The transverse-field Ising model on a hexagonal trapezohedron, at Γ = 0.5

With Pauli matrices on 14 sites, H = C − Γ Σ Xᵢ and C = Σ J ZᵢZⱼ over 24 bonds:
J = 1 on the path 1–2–…–12, 1–12, 1–13, 2–14, 3–13, 4–14, 5–13, 6–14, 7–13, 8–14, 9–13, 10–14, 11–13, 12–14
Bound the lowest energy E₀.

Bounds are rounded outwards (lower ones down, upper ones up), and the values g(b) are rounded down before they are summed. Errors come from the printed bounds.

C is least, −24, in 2 configurations, such as {2,4,6,8,10,12,13} down. So −24 − 14×0.5 = −31 ≤ E₀ ≤ −24. Give each site half of its bonds' energy, of size at most ½Σ|J|. Xᵢ anticommutes with that, so E₀ ≥ −12×√(0.5² + 1.5²) − 2×√(0.5² + 3²) ≥ −25.057.

No off-diagonal element is positive, so E₀ ≥ min Hψ/ψ over configurations, for any ψ > 0 (Barta). Take ψ = r^(C/2) with r = 0.6. If flipping site i raises C by 2bᵢ, then Hψ/ψ = Σ g(bᵢ) with g(b) = −b/2 − 0.5×0.6ᵇ, which is at least −3.024 at b = 6, −2.065 at 4, −1.608 at 3, −1.18 at 2, −0.8 at 1, −0.5 at 0, −0.334 at −1, −0.389 at −2, −0.815 at −3, −1.859 at −4, −7.717 at −6. The worst configuration at 8 of the 21 values of C:
C | configurations | down spins of the worst | Hψ/ψ
−24 | 2 | {2,4,6,8,10,12,13} | 2g(6) + 12g(3) ≥ −25.344
−18 | 24 | {2,4,6,8,10,13} | g(6) + g(4) + 9g(3) + 2g(1) + g(−3) ≥ −21.976
−16 | 24 | {1,2,4,6,8,10,13} | 2g(4) + 8g(3) + 2g(1) + 2g(−1) ≥ −19.262
−12 | 136 | {1,3,5,7,9,11} | g(6) + 6g(3) + 6g(1) + g(−6) ≥ −25.189
−6 | 1312 | {1,3,5,7,9} | g(4) + 5g(3) + 4g(1) + 2g(−1) + g(−3) + g(−6) ≥ −22.505
0 | 2576 | {1,3,5,7,9,11,13} | 12g(1) + 2g(−6) ≥ −25.034
8 | 606 | {1,3,13} | g(2) + 3g(1) + 6g(−1) + 3g(−3) + g(−6) ≥ −15.746
24 | 2 | {} | 12g(−3) + 2g(−6) ≥ −25.214
The other 13 values of C give at least −19.384, so Barta's bound is E₀ ≥ −25.344.

The eigenvector certifies −24.54233 ≤ E₀ ≤ −24.54232. It has mean X ≈ 0.16, and weight ≈ 0.92 on the 2 minima of C. Optimized Barta and Rayleigh bounds, with sizes counted after symmetry, and errors from that upper end relative to the 0.54232 that it gains below −24:
  log ψ ∝ C (1 parameter): −25.341 (147%) and −24.445 (18%)
  a weight per bond (2 parameters): −25.001 (85%) and −24.493 (9.1%)
  + ZᵢZⱼ at distance 2 (6 parameters, 0.1 s): −24.566 (4.4%) and −24.529 (2.5%)
  + all ZᵢZⱼ (9 parameters): −24.559 (3.1%) and −24.5348 (1.4%)
  + any function of each bᵢ (14 parameters, 0.3 s): −24.54250 (0.033%) and −24.54211 (0.039%)
Minimizing ⟨H⟩ subject only to ⟨O†O⟩ ≥ 0 needs no enumeration. It gives −24.610 (12%; 29 moments) with O spanned by 1 and single Paulis, −24.610 (12%; 55 moments) with bond ZZ too and −24.54285 (0.098%; 321 moments, 1 s) with all bond strings.

The two simple lower bounds at other fields, each retuned:
Γ | anticommutation ≥ | r | Barta ≥ | E₀ ≤
0.25 | −24.27 | 0.53 | −24.46 | −24.13
1 | −27.96 | 0.699 | −28.34 | −26.17
3 | −48.74 | 0.8553 | −48.88 | −44.34
10 | −142.23 | 0.9515 | −142.26 | −140.60